Lowest level of a polyomino of 13 squares with free and hard walls

· A B ·
C D E F
G H I J
K L M ·

In the union of these 13 unit squares, a particle has the energy ∫|∇ψ|² + ∮αψ², so that ∂ψ/∂n + αψ = 0 on the boundary. Here α = ∞ (hard, ψ = 0) along the right of B and the top of F; and α = 0 (free, or Neumann) on every other wall. Bound the lowest eigenvalue λ, in the continuum. How does λ respond to a change of one wall?

Bounds are rounded outwards (lower ones down, upper ones up). Gaps come from the printed bounds.

Along a straight run of squares, the energy per unit probability is at least the lowest level of an interval with the same length and end coefficients.

direction | runs | length | α at the ends | level ≥
along x | AB | 2 | 0, ∞ | 0.616
along x | CDEF, GHIJ | 4 | 0, 0 | 0
along x | KLM | 3 | 0, 0 | 0
along y | ADHL, BEIM | 4 | 0, 0 | 0
along y | CGK | 3 | 0, 0 | 0
along y | FJ | 2 | 0, ∞ | 0.616

No square's two runs are cheaper than C's, so slicing gives only λ ≥ 0.

From above, try a piecewise bilinear ψ with these corner values:

 · 10  7  0  ·
16 13  9  0  0
17 16 12  9  7
18 18 16 13 10
19 18 17 16  ·

Summed over A to M, ∫|∇ψ|² = (112 + 394 + 52 + 150 + 468 + 394 + 16 + 112 + 150 + 112 + 4 + 16 + 52)/6 = 1016/3 and ∫ψ² = (3478 + 772 + 8674 + 5700 + 2250 + 772 + 10720 + 8704 + 5700 + 3478 + 11992 + 10720 + 8674)/36 = 40817/18. So λ ≤ 6096/40817 ≤ 0.1494.

Hersch's method gives each shared edge its own number p, and adds p∫ψ² over that edge to the energy on one side and −p∫ψ² on the other, which changes nothing in total. Each square then separates into intervals with these Robin coefficients at their ends (α at walls), and λ is at least the lowest square's level. The table gives each interval's two coefficients and its ground state, with rounded constants and coordinates measured within the square, and adds up the exact levels, each rounded down.

square | x ends: ground state | y ends: ground state | level ≥
A | (0, 0.623): cos(0.716x) | (−0.344, 0): cosh(0.622(1−y)) | 0.512 − 0.388 = 0.124
B | (−0.623, ∞): sin(1.02(1−x)) | (−0.716, 0): cosh(0.961(1−y)) | 1.049 − 0.925 = 0.124
C | (0, 0.244): cos(0.475x) | (−0.096, 0): cosh(0.315(1−y)) | 0.225 − 0.100 = 0.125
D | (−0.244, 0.376): sin(0.196(1−x) + 0.48) | (−0.188, 0.344): cos(0.295y + 0.57) | 0.038 + 0.086 = 0.124
E | (−0.376, 0.716): sin(0.252(1−x) + 0.34) | (−0.376, 0.716): sin(0.252(1−y) + 0.34) | 0.063 + 0.063 = 0.126
F | (−0.716, 0): cosh(0.961(1−x)) | (−0.623, ∞): sin(1.02(1−y)) | −0.925 + 1.049 = 0.124
G | (0, 0.104): cos(0.317x) | (−0.064, 0.096): cos(0.160y + 0.38) | 0.100 + 0.025 = 0.125
H | (−0.104, 0.188): cos(0.250x + 0.39) | (−0.104, 0.188): cos(0.250y + 0.39) | 0.062 + 0.062 = 0.124
I | (−0.188, 0.344): cos(0.295x + 0.57) | (−0.244, 0.376): sin(0.196(1−y) + 0.48) | 0.086 + 0.038 = 0.124
J | (−0.344, 0): cosh(0.622(1−x)) | (0, 0.623): cos(0.716y) | −0.388 + 0.512 = 0.124
K | (0, 0.064): cos(0.250x) | (0, 0.064): cos(0.250y) | 0.062 + 0.062 = 0.124
L | (−0.064, 0.096): cos(0.160x + 0.38) | (0, 0.104): cos(0.317y) | 0.025 + 0.100 = 0.125
M | (−0.096, 0): cosh(0.315(1−x)) | (0, 0.244): cos(0.475y) | −0.100 + 0.225 = 0.125

Hence λ ≥ 0.124, set by A, B, D, F, H, I, J and K. Subdividing tightens this. Each row below uses the optimal p on its grid for the lower bound, and Rayleigh–Ritz with piecewise biquadratic functions for the upper one. Graded parts grow as 1:3:5:… from both ends.

parts per side | numbers p | functions | lower | upper | gap/upper | time
1 | 18 | 64 | 0.125 | 0.138 | 9.4% | 8 ms
2 equal | 88 | 232 | 0.1313 | 0.1368 | 4.0% | 20 ms
4 graded | 384 | 880 | 0.1343 | 0.1362 | 1.4% | 40 ms
8 graded | 1600 | 3424 | 0.13553 | 0.13610 | 0.42% | 0.1 s
16 graded | 6528 | 13504 | 0.13592 | 0.13608 | 0.12% | 0.8 s

With a single wall changed, the same two methods give these enclosures of λ, for seven of the ten walls.

wall | α | lower | upper
top of F | ∞ → 0 | 0.0971 | 0.1003
right of B | ∞ → 0 | 0.0971 | 0.1003
right of FJ | 0 → ∞ | 0.1720 | 0.1723
bottom of J | 0 → ∞ | 0.2049 | 0.2090
left of CGK | 0 → ∞ | 0.4508 | 0.4514
right of M | 0 → ∞ | 0.2553 | 0.2575
bottom of KLM | 0 → ∞ | 0.4508 | 0.4514